Entropy of a five-state model with exclusions on the square lattice

Each site of the infinite square lattice is in one of the states a, b, c, d, e. Nearest neighbours may not form the pairs ae, bd, be, cc, de or ee, in either order. All allowed configurations have weight 1. Bound κ = lim Z^(1/N), where Z sums these weights on a rectangle of N sites with free boundaries. The entropy per site is ln κ.

Bounds are rounded outwards (lower ones down, upper ones up), and the gaps between them come from the printed numbers.

Let λₙ and μₙ be the growth factors of Z per row on an open strip and on a cylinder, with rows of n sites. Building Z column by column instead uses a matrix S that is symmetric, because the weights are mirror symmetric. Rayleigh's principle for S, with half of a strip as trial vector, gives κ^(n−m) ≥ λₙ/λₘ for odd m < n, and tr Sⁿ gives κⁿ ≤ μₙ for even n (Calkin–Wilf).

Each growth factor is the top eigenvalue of a transfer matrix T. Rows equivalent under spatial symmetry or exchanging b with d form one class. Entry (i, j) sums the weights of all rows of class j that can follow one of class i. Rows that are forbidden, or that nothing can follow, are left out.

Strip of 1, on a, b, c, e: T = [1 2 1 0; 1 1 1 0; 1 2 0 1; 0 0 1 0] has the characteristic factor x⁴ − 2x³ − 5x² + x + 1, so λ₁ ≈ 3.3696.
Strip of 2, on aa, ab, ac, bb, bc, ce: T = [1 4 2 2 4 0; 1 3 2 1 3 0; 1 4 1 2 2 1; 1 2 2 1 2 0; 1 3 1 1 2 1; 0 0 1 0 2 1] maps (41, 32, 33, 26, 27, 10) to (395, 310, 318, 251, 260, 97), so 260/27 ≤ λ₂ ≤ 97/10. Numerically, λ₂ ≈ 9.6543. Closing it changes nothing, so μ₂ = λ₂.
Cylinder of 3, on aaa, aab, aac, abb, abc, bbb, bbc: T = [1 6 3 6 12 2 6; 1 5 3 4 10 1 4; 1 6 2 6 8 2 4; 1 4 3 3 8 1 3; 1 5 2 4 7 1 3; 1 3 3 3 6 1 3; 1 4 2 3 6 1 2] maps (44, 35, 36, 29, 29, 25, 24) to (1078, 854, 878, 708, 707, 615, 590), so 707/29 ≤ μ₃ ≤ 615/25. Numerically, μ₃ ≈ 24.427.

Each eigenvalue lies between a Rayleigh quotient and the largest ratio (Tv)ᵢ/vᵢ of a positive vector (Collatz–Wielandt), and what follows uses those enclosures unrounded, or the exact values. The table takes the best m, and gives the least gap so far in ln κ over the entropy, Δ ≈ 1.07 per site. The times at n = 3 and 5 include finding μₙ.
n | m | κ ≥ | κ ≤ | gap/Δ | time
2 | 1 | 2.8650 | 3.1072 | 7.6% | <0.01 s
3 | 1 | 2.8857 | – | 6.9% | 0.01 s
4 | 3 | 2.9083 | 2.9200 | 0.38% | 0.02 s
5 | 3 | 2.9085 | – | 0.37% | 0.08 s
6 | 5 | 2.9087 | 2.9099 | 0.039% | 0.6 s
7 | 5 | 2.9087 | – | 0.039% | 0.7 s
8 | 7 | 2.90875 | 2.90890 | 0.0048% | 18 s

Parity matters here: μ₃^(1/3) = 2.9015 is below κ. The trial vector may also weight the states a, b, c, d, e along each side of the strip: (5, 4, 4, 4, 2) lifts √(λ₃/λ₁) from 2.88578 to 2.90805, and (5, 4, 4, 4, 2) lifts √(λ₅/λ₃) from 2.90852 to 2.90875.

Altogether 1.067723 ≤ ln κ ≤ 1.067776. With activities exp(∓0.02) for state a, μ₈ gives κ ≤ 2.88396 and κ ≤ 2.93428. By convexity, with κ ≥ 2.90875, its share ρ of the sites obeys 0.4279 ≤ ρ ≤ 0.4370.